A ladder of bounds on the lowest ¹A₁g, ³E₁u and ¹E₂g levels of H₆⁴⁺ (regular hexagon, R = 3 bohr)

Two electrons move in the continuum around fixed nuclei: H(1), H(2), H(3), H(4), H(5) and H(6) go round a regular hexagon of side R, where R = 3. In atomic units Ĥ = h₁ + h₂ + 1/r₁₂, with h = −∇²/2 − 1/r_H(1) − 1/r_H(2) − 1/r_H(3) − 1/r_H(4) − 1/r_H(5) − 1/r_H(6). Energies omit the nuclear repulsion, 6·1/3 + 6·1/5.196 + 3·1/6 ≈ 3.655. The point group is D6h, with H(1) at (3.00, 0, 0) and the others placed by symmetry. In each of the sectors ¹A₁g (totally symmetric), ³E₁u (transforming like x) and ¹E₂g (transforming like x² − y²), the levels are E₀ ≤ E₁ ≤ …, with each multiplet counted once. Enclose E₀.

Bounds are rounded outwards (lower ones and ρ down, upper ones up). Percentage gaps come from the printed numbers.

The simplest bound unites the centres. With the hydrogen-like g_A = −∇²/2 − 6/r_A, h = (1/6)g_H(1) + (1/6)g_H(2) + (1/6)g_H(3) + (1/6)g_H(4) + (1/6)g_H(5) + (1/6)g_H(6), so dropping the repulsion and filling each g's shells gives at least −36 for singlets (1s²) and −22.5 for triplets (1s 2s). The states of h below −0.79 are counted by the eigenvalues above 1 of its Birman–Schwinger kernel. Expanding that in 1224 Sturmians, with a bound on the rest, shows that eigenvalue number 26 is at most 0.992, so there are only 25: 4×a₁g + 3×e₁u + 3×e₂g + b₁u + 3×a₂u + e₁g + b₂u + e₂u. Gaussian orbitals |i⟩ approximate those. Bounds on their residuals prove h ≥ Σ eᵢ|i⟩⟨i| − 0.79(1 − P), where P projects on all 25. These are the main ones used below, with their radius about the centre of charge and their e:

orbital | √⟨r²⟩ | e
1a₁g | 2.78 | −1.9090
1e₁u | 3.05 | −1.7879
1e₂g | 3.27 | −1.5880
1b₁u | 3.41 | −1.4346
2a₁g | 2.9 | −1.3363

¹A₁g has 4·5/2 (a₁g⊗a₁g) + 3·4/2 (e₁u⊗e₁u) + 3·4/2 (e₂g⊗e₂g) + 1·2/2 (b₁u⊗b₁u) + 3·4/2 (a₂u⊗a₂u) + 1·2/2 (e₁g⊗e₁g) + 1·2/2 (b₂u⊗b₂u) + 1·2/2 (e₂u⊗e₂u) = 32 configurations. ³E₁u has 4·3 (a₁g⊗e₁u) + 3·3 (e₁u⊗e₂g) + 3·1 (e₂g⊗b₁u) + 3·1 (e₂g⊗b₂u) + 3·1 (a₂u⊗e₁g) + 1·1 (e₁g⊗e₂u) = 31 configurations. ¹E₂g has 4·3 (a₁g⊗e₂g) + 3·4/2 (e₁u⊗e₁u) + 3·1 (e₁u⊗b₁u) + 3·1 (e₁u⊗b₂u) + 3·4/2 (e₂g⊗e₂g) + 3·1 (a₂u⊗e₂u) + 1·2/2 (e₁g⊗e₁g) + 1·2/2 (e₂u⊗e₂u) = 35 configurations. Without repulsion a configuration has its bare energy, the sum of its e. A state with an electron outside P is only known to lie above −1.9090 − 0.79 = −2.6990, a ceiling on every bound from these orbitals. Bazley's projection restores part of the repulsion: by Cauchy–Schwarz, 1/r₁₂ is at least the operator that is (Q r₁₂ Q)⁻¹ on a set Q of configurations and 0 elsewhere, so that replacement lowers every level.

Alone in Q, a configuration is lifted by 1/⟨r₁₂⟩, which is less than its true ⟨1/r₁₂⟩, while the others stay at their bare energies. The lowest few are:

sector | configuration | bare | ⟨r₁₂⟩ | bare + 1/⟨r₁₂⟩ | ⟨1/r₁₂⟩
¹A₁g | (1a₁g)² | −1.9090 − 1.9090 = −3.8180 | 3.618 | −3.54 | 0.361
¹A₁g | (1e₁u)² | −1.7879 − 1.7879 = −3.5758 | 3.809 | −3.31 | 0.410
¹A₁g | 1a₁g 2a₁g | −1.9090 − 1.3363 = −3.2453 | 3.577 | −2.97 | 0.392
¹A₁g | (1e₂g)² | −1.5880 − 1.5880 = −3.1760 | 4.174 | −2.94 | 0.380
³E₁u | 1a₁g 1e₁u | −1.9090 − 1.7879 = −3.6969 | 4.693 | −3.48 | 0.235
³E₁u | 1e₁u 1e₂g | −1.7879 − 1.5880 = −3.3759 | 4.170 | −3.14 | 0.284
³E₁u | 1e₁u 2a₁g | −1.7879 − 1.3363 = −3.1242 | 4.071 | −2.88 | 0.297
³E₁u | 1e₂g 1b₁u | −1.5880 − 1.4346 = −3.0226 | 5.224 | −2.83 | 0.220
¹E₂g | (1e₁u)² | −1.7879 − 1.7879 = −3.5758 | 3.962 | −3.32 | 0.342
¹E₂g | 1a₁g 1e₂g | −1.9090 − 1.5880 = −3.4970 | 3.830 | −3.24 | 0.393
¹E₂g | 1e₁u 1b₁u | −1.7879 − 1.4346 = −3.2225 | 4.082 | −2.98 | 0.391
¹E₂g | (1e₂g)² | −1.5880 − 1.5880 = −3.1760 | 4.246 | −2.94 | 0.330

With Q made of all configurations of the lowest orbitals (28 s in all), each sector's first two levels are bounded as follows:

orbitals | size of Q in ¹A₁g | E₀ ≥ | E₁ ≥ | size of Q in ³E₁u | E₀ ≥ | E₁ ≥ | size of Q in ¹E₂g | E₀ ≥ | E₁ ≥
1 | 1 | −3.5758 | −3.5417 | 0 | −3.6969 | −3.3759 | 0 | −3.5758 | −3.4970
3 | 2 | −3.5458 | −3.2453 | 1 | −3.4839 | −3.3759 | 1 | −3.4970 | −3.3235
5 | 3 | −3.5456 | −3.2453 | 2 | −3.4816 | −3.1242 | 3 | −3.3553 | −3.2225
6 | 4 | −3.5455 | −3.2453 | 3 | −3.4815 | −3.1242 | 4 | −3.3552 | −3.1449
8 | 7 | −3.5400 | −3.2286 | 4 | −3.4776 | −3.1190 | 5 | −3.3526 | −3.1447
12 | 12 | −3.5388 | −3.2268 | 7 | −3.4769 | −3.1158 | 8 | −3.3524 | −3.1407
20 | 20 | −3.5387 | −3.2209 | 21 | −3.4752 | −3.1127 | 24 | −3.3494 | −3.1380
25 | 32 | −3.5384 | −3.2196 | 31 | −3.4749 | −3.1105 | 35 | −3.3492 | −3.1341

For a normalized ψ of K symmetrized correlated Gaussians, λ = ⟨Ĥ⟩ is an upper bound and r = (Ĥ − λ)ψ is the residual. If λ < ρ ≤ E₁, then (Ĥ − E₀)(Ĥ − ρ) ≥ 0, which gives Temple's E₀ ≥ λ − ‖r‖²/(ρ − λ). Even with half its kinetic energy, h is certified to stay above −3.1. So with T the electrons' kinetic energy and any s > 0, Ĥ + c ≥ (T + s)/2 for c = 6.2 + s/2. Dividing the product by Ĥ + c discounts the residual's short wavelengths, and gives the weighted bound E₀ ≥ λ − μ(ρ + c)/(ρ − λ) for a certified μ ≥ 2⟨r|(T + s)⁻¹|r⟩. Both norms are rounded up far enough to cover the rounding of λ.

¹A₁g has ρ = −3.22, s = 1 and c = 6.7:

K | λ | ‖r‖² | μ | Temple's bound | weighted bound | seconds
2 | −3.498 | 0.424 | 0.0477 | −5.03 | −4.096 | 0.1
4 | −3.520 | 0.340 | 0.0250 | −4.66 | −3.810 | 0.3
8 | −3.5310 | 0.216 | 0.00834 | −4.226 | −3.6244 | 0.9
16 | −3.5342 | 0.121 | 0.00167 | −3.920 | −3.5527 | 2.2
32 | −3.53481 | 0.0538 | 0.000232 | −3.706 | −3.53738 | 6.8
64 | −3.534890 | 0.0217 | 2.45×10⁻⁵ | −3.6039 | −3.535161 | 27
128 | −3.5348987 | 0.00918 | 2.65×10⁻⁶ | −3.5641 | −3.5349280 | 110

In the last row ρ − λ = 0.3148987, so the weighted bound subtracts 2.65×10⁻⁶·3.48/0.3148987 ≤ 0.0000293.

³E₁u has ρ = −3.111, s = 1 and c = 6.7:

K | λ | ‖r‖² | μ | Temple's bound | weighted bound | seconds
2 | −3.417 | 0.449 | 0.0616 | −4.89 | −4.140 | 0.1
4 | −3.453 | 0.385 | 0.0308 | −4.58 | −3.777 | 0.3
8 | −3.4670 | 0.271 | 0.0105 | −4.229 | −3.5729 | 0.7
16 | −3.4711 | 0.169 | 0.00270 | −3.941 | −3.4981 | 2.1
32 | −3.47211 | 0.0762 | 0.000439 | −3.684 | −3.47648 | 7.6
64 | −3.472277 | 0.0336 | 5.41×10⁻⁵ | −3.5653 | −3.472815 | 27
128 | −3.4722959 | 0.0130 | 6.39×10⁻⁶ | −3.5083 | −3.4723594 | 110

In the last row ρ − λ = 0.3612959, so the weighted bound subtracts 6.39×10⁻⁶·3.589/0.3612959 ≤ 0.0000635.

¹E₂g has ρ = −3.135, s = 1 and c = 6.7:

K | λ | ‖r‖² | μ | Temple's bound | weighted bound | seconds
2 | −3.285 | 0.518 | 0.0644 | −6.74 | −4.816 | 0.1
4 | −3.326 | 0.413 | 0.0297 | −5.49 | −3.881 | 0.2
8 | −3.3406 | 0.328 | 0.0117 | −4.94 | −3.5435 | 0.7
16 | −3.3451 | 0.153 | 0.00272 | −4.074 | −3.3913 | 1.6
32 | −3.34615 | 0.0903 | 0.000551 | −3.774 | −3.35546 | 5.4
64 | −3.34636 | 0.0318 | 6.40×10⁻⁵ | −3.497 | −3.34744 | 24
128 | −3.346388 | 0.0153 | 7.96×10⁻⁶ | −3.4188 | −3.346523 | 97

In the last row ρ − λ = 0.211388, so the weighted bound subtracts 7.96×10⁻⁶·3.565/0.211388 ≤ 0.000135.

Here are the lower bounds together. In brackets is each one's gap to the best upper bound, relative to the ionization energy (the ion's ground energy, from a separate trial function, less this level's upper bound: −1.908 + 3.534 = 1.626 for ¹A₁g, −1.908 + 3.472 = 1.564 for ³E₁u, −1.908 + 3.346 = 1.438 for ¹E₂g).

method | ¹A₁g | ³E₁u | ¹E₂g
united centres | −36 (1997%) | −22.5 (1217%) | −36 (2271%)
bare | −3.8180 (17%) | −3.6969 (14%) | −3.5758 (16%)
Bazley, one configuration | −3.5758 (2.5%) | −3.4839 (0.74%) | −3.4970 (10%)
Bazley, 25 orbitals | −3.5384 (0.22%) | −3.4749 (0.17%) | −3.3492 (0.20%)
Temple | −3.5641 (1.8%) | −3.5083 (2.3%) | −3.4188 (5.0%)
weighted | −3.5349280 (0.0018%) | −3.4723594 (0.0041%) | −3.346523 (0.0094%)
E₀ ∈ | [−3.5349280, −3.5348987] | [−3.4723594, −3.4722959] | [−3.346523, −3.346388]

³E₁u − ¹A₁g is in [0.0625393, 0.0626321], and the first row whose bound on ³E₁u proves that order is "Bazley, one configuration". ¹E₂g − ¹A₁g is in [0.1883757, 0.1885400], and the first row whose bound on ¹E₂g proves that order is "Bazley, one configuration". Adding at least 3.654 for the centres puts ¹A₁g above 0.119, at least 1.119 above separated ground-state H + H + H⁺ + H⁺ + H⁺ + H⁺ (−1/2 − 1/2 = −1). Adding at least 3.654 for the centres puts ³E₁u above 0.181, at least 1.181 above separated ground-state H + H + H⁺ + H⁺ + H⁺ + H⁺. The lowest triplet is ³E₁u, as the same methods give ³A₂g ≥ −3.3220, ³E₂g ≥ −3.2448, ³B₁u ≥ −3.1915 and at least −3.1781 in every other sector. The last trial functions have these means, which are not bounds (Σ runs over the electrons, and equivalent centres are averaged):

state | kinetic energy | r₁₂ | 1/r₁₂ | Σ1/r_H(1)
¹A₁g | 0.798 | 4.72 | 0.239 | 0.762
³E₁u | 0.928 | 5.06 | 0.213 | 0.769
¹E₂g | 1.115 | 5.34 | 0.200 | 0.777